Weighted clusters for the spin-1/2 Heisenberg model in a field on the CdSO₄ net, J = (1, 1), h = 3

Spins 1/2 sit on the infinite CdSO₄ net (layers of parallel chains, stacked crosswise). Its 3D cell has two sites (A1, A2), and A1(1,0,0) is A1 shifted by (1,0,0) cells. Each cell's four bonds form two symmetry classes:
class 1, J₁ = 1: A1–A1(1,0,0), A2–A2(0,1,0) (making chains)
class 2, J₂ = 1: A1–A2, A1–A2(0,0,1) (making chains)
H = Σ J Sᵢ·Sⱼ − h Σ Sᶻᵢ counts each bond once, with h = 3 and ħ = 1. Bound the ground-state energy per site, e.

Bounds are rounded outwards (lower ones down, upper ones up), and a tiny safety margin can shift even round values. Unless stated otherwise, gaps and percentages come from the printed numbers.

Let c₁, c₂ be the means of ⟨S·S⟩ over each class and m that of ⟨Sᶻ⟩ over the sites. Then e = c₁ + c₂ − 3m. Let each bond take the field 0.75 |J| from each end. One bond splits by its total Sᶻ, with levels −0.75, 0.25, −0.5, 1. Term by term, e ≥ −2 × 0.75 = −1.5000.

Any state bounds e from above. These repeat a unit along the given cell vectors, perhaps with commuting or disjoint gates on top, so that interval arithmetic can evaluate them on the infinite lattice.
optimized unit | repeated by | e ≤
four unentangled spins | (1,1,0) (1,−1,0) (0,0,1) | −1.0625 + 10⁻⁶
four spins with 8 commuting gates exp(−iθSᶻSᶻ), one a bond, in local axes | (1,1,0) (1,−1,0) (0,0,1) | −1.0899
one 16-site cluster | (2,0,0) (0,2,1) (0,2,−1) | −1.0813
one 16-site cluster joined by four 4-site gates | (2,0,0) (0,2,1) (0,2,−1) | −1.0935

For Anderson's cluster bound, spread one cell's total couplings, 2 for c₁, 2 for c₂ and −6 for m, over the matching terms in a cluster, to make an operator W. Averaged over its symmetry copies, ⟨W⟩ = 2e in the ground state, so e ≥ λ/2 for its lowest eigenvalue λ. The weights can be tuned, and other terms added with weights that cancel over equivalent places, since neither changes that average. These are six of 44 clusters tried with tuned weights, each the best trade-off of bound and simplicity in its size range, except V, picked as a weaker contrast:
I, A1 with its four neighbours: A1, A1(1,0,0), A1(−1,0,0), A2, A2(0,0,1)
II, A1 with its four neighbours and two further sites: A1, A1(−1,0,0), A1(1,0,0), A2, A2(0,0,1), A2(−1,0,0), A2(−1,0,1)
III, a class-2 bond with its six neighbours: A1, A2, A1(0,0,−1), A2(0,0,1), A1(1,0,0), A1(−1,0,0), A2(0,1,0), A2(0,−1,0)
IV, A1 with its four neighbours and seven further sites: A1, A1(−1,0,0), A1(1,0,0), A2, A2(0,0,1), A1(−2,0,0), A2(−1,0,0), A2(−1,0,1), A2(0,1,0), A2(0,−1,0), A2(0,1,1), A2(0,−1,1)
V, a class-1 bond with its six neighbours and four further sites: A1, A1(1,0,0), A1(−1,0,0), A1(2,0,0), A1(−2,0,0), A1(3,0,0), A1(−3,0,0), A1(4,0,0), A2, A2(1,0,0), A2(0,0,1), A2(1,0,1)
VI, a class-1 bond with its six neighbours and six further sites: A1, A1(1,0,0), A1(−1,0,0), A1(2,0,0), A1(−2,0,0), A1(3,0,0), A2, A2(1,0,0), A2(0,0,1), A2(1,0,1), A1(0,0,1), A1(0,0,−1), A1(1,0,1), A1(1,0,−1)

The table has certified lower bounds on e, with the number of free weights in brackets. The gap is from a row's best bound to the best trial state's energy, relative to that energy's magnitude, 1.0935.
cluster | sites | bonds by class | equal weights | tuned weights | added pair terms | added three-site terms | gap | seconds
I | 5 | 2+2 | −1.6501 | −1.2001 (2) | none free | none free | 9.7% | 0.2
II | 7 | 2+4 | −1.5740 | −1.1578 (6) | −1.1509 (16) | −1.1499 (47) | 5.2% | 0.8
III | 8 | 4+3 | −1.4607 | −1.1483 (3) | −1.1390 (7) | −1.1389 (16) | 4.2% | 1
IV | 12 | 7+4 | −1.4698 | −1.1368 (10) | −1.1261 (38) | −1.1244 (158) | 2.8% | 28
V | 12 | 7+4 | −1.4138 | −1.1452 (7) | −1.1349 (31) | −1.1324 (146) | 3.6% | 13
VI | 14 | 7+8 | −1.2361 | −1.1354 (8) | −1.1230 (32) | not run | 2.7% | 16
On VI, tuned weights close 71% of the gap from −1.2361 and added pair terms 8.7%.

Number the sites of IV from 1 to 12. Each row's terms share its weight evenly.
for | terms | equal weight | mean in a ground state of that W | tuned weight
c₁ | 1–2 | 2/7 | −0.117 | 0.82
c₁ | 1–3 | 2/7 | −0.083 | 0.33
c₁ | 2–6 | 2/7 | −0.266 | 0.21
c₁ | 4–9, 4–10, 5–11, 5–12 | 8/7 | 0.079 | 0.64
c₂ | 1–4, 1–5 | 1 | −0.440 | 1.42
c₂ | 2–7, 2–8 | 1 | −0.457 | 0.58
m | 1 | −0.5 | 0.019 | −2.06
m | 2 | −0.5 | −0.223 | −1.24
m | 3 | −0.5 | 0.485 | −0.19
m | 4, 5 | −1 | 0.258 | −1.56
m | 6 | −0.5 | 0.472 | −0.13
m | 7, 8 | −1 | 0.383 | −0.39
m | 9, 10, 11, 12 | −2 | 0.491 | −0.43
Equal weights let m be −0.223 on site 2 but 0.491 on the equivalent site 9. Tuning gives these two terms the weights −1.2 and −0.11, and both means become 0.289 in a mixture of the tuned W's lowest states. For total Sᶻ = 2, 3, 4, 5, 6, W's lowest levels are −2.2439, −2.2735, −2.2737, −2.2358, −2.0000, and no other sector goes below the least of them. With these rounded weights, interval Cholesky factorization proves W ≥ −2.2738, so e ≥ −1.1369. The table's −1.1368 comes from a separate certificate, with the weights tuned to seven decimals.

That optimum still tells apart operators that the lattice makes equivalent. Added terms equalize the sets (a), (b) and (c) in turn, each the best of up to four tried, using eight of the 28 further free weights.
set | added terms | mean just before its turn | weight
(a) | SˣSˣ + SʸSʸ on 1–7, 1–8 | 0.142 | −0.26
(a) | SˣSˣ + SʸSʸ on 1–9, 1–10, 1–11, 1–12 | 0.139 | −0.42
(a) | SˣSˣ + SʸSʸ on 2–4, 2–5 | 0.149 | 0.08
(a) | SˣSˣ + SʸSʸ on 3–4, 3–5 | 0.178 | 0.35
(a) | SˣSˣ + SʸSʸ on 6–7, 6–8 | 0.196 | 0.25
(b) | SˣSˣ + SʸSʸ on 1–6 | 0.137 | −0.23
(b) | SˣSˣ + SʸSʸ on 2–3 | 0.155 | 0.08
(b) | SˣSˣ + SʸSʸ on 9–10, 11–12 | 0.176 | 0.15
(c) | SˣSˣ + SʸSʸ on 4–5 | 0.177 | −0.06
(c) | SˣSˣ + SʸSʸ on 7–8 | 0.188 | 0.1
(c) | SˣSˣ + SʸSʸ on 9–11, 10–12 | 0.168 | −0.04
The 13 earlier weights are now 0.7, 0.61, 0.22, 0.47, 1.52, 0.48, −2.57, −1.03, −0.29, −1.39, −0.13, −0.26, −0.33. With this rounding, W ≥ −2.2555, so e ≥ −1.1278, a gain of 0.0091. With unrounded weights, the three steps bring 75%, 20% and 5% of the gain. The table's −1.1261 comes from a separate certificate, with all 38 free weights tuned to seven decimals.

The best lower bound is the table's entry for VI with added pair terms, whose certificate isn't printed. So −1.1230 ≤ e ≤ −1.0935, which is 0.0310 to 0.0605 below the unentangled state's −1.0625. Diagonalizing 16 sites with periods (2,−2,0) (1,1,1) (1,1,−1) gives an uncertified −1.1166.
uncertified mean | optimum of cluster VI | best trial state | difference × coefficient in e
c₁ | −0.1107 | −0.0619 | 0.0488
c₂ | −0.1073 | −0.0596 | 0.0477
m | 0.3017 | 0.3240 | −0.0669
The last column adds up to 0.0296, which differs from cluster VI's gap of 0.0295 owing to rounding.

Retuning cluster IV, without added terms, at other values of h gives these bounds, beside its uncertified means:
h | e ≥ | c₁ | c₂ | m
0 | −0.7285 | −0.34 | −0.38 | 0.00
1 | −0.7708 | −0.33 | −0.36 | 0.08
2 | −0.9033 | −0.26 | −0.29 | 0.18
4 | −1.5001 | 0.17 | 0.17 | 0.46
5 | −2.0001 | 0.25 | 0.25 | 0.50
7 | −3.0001 | 0.25 | 0.25 | 0.50
Used as a trial state at another h, the original ground state has energy e + (−m)(h − 3), which can't be below that row's bound. Since e ≤ −1.0935, h = 4 gives m ≤ (−1.5001 + 1.0935)/(−1) ≤ 0.407 and h = 2 gives m ≥ (−0.9033 + 1.0935)/1 ≥ 0.190.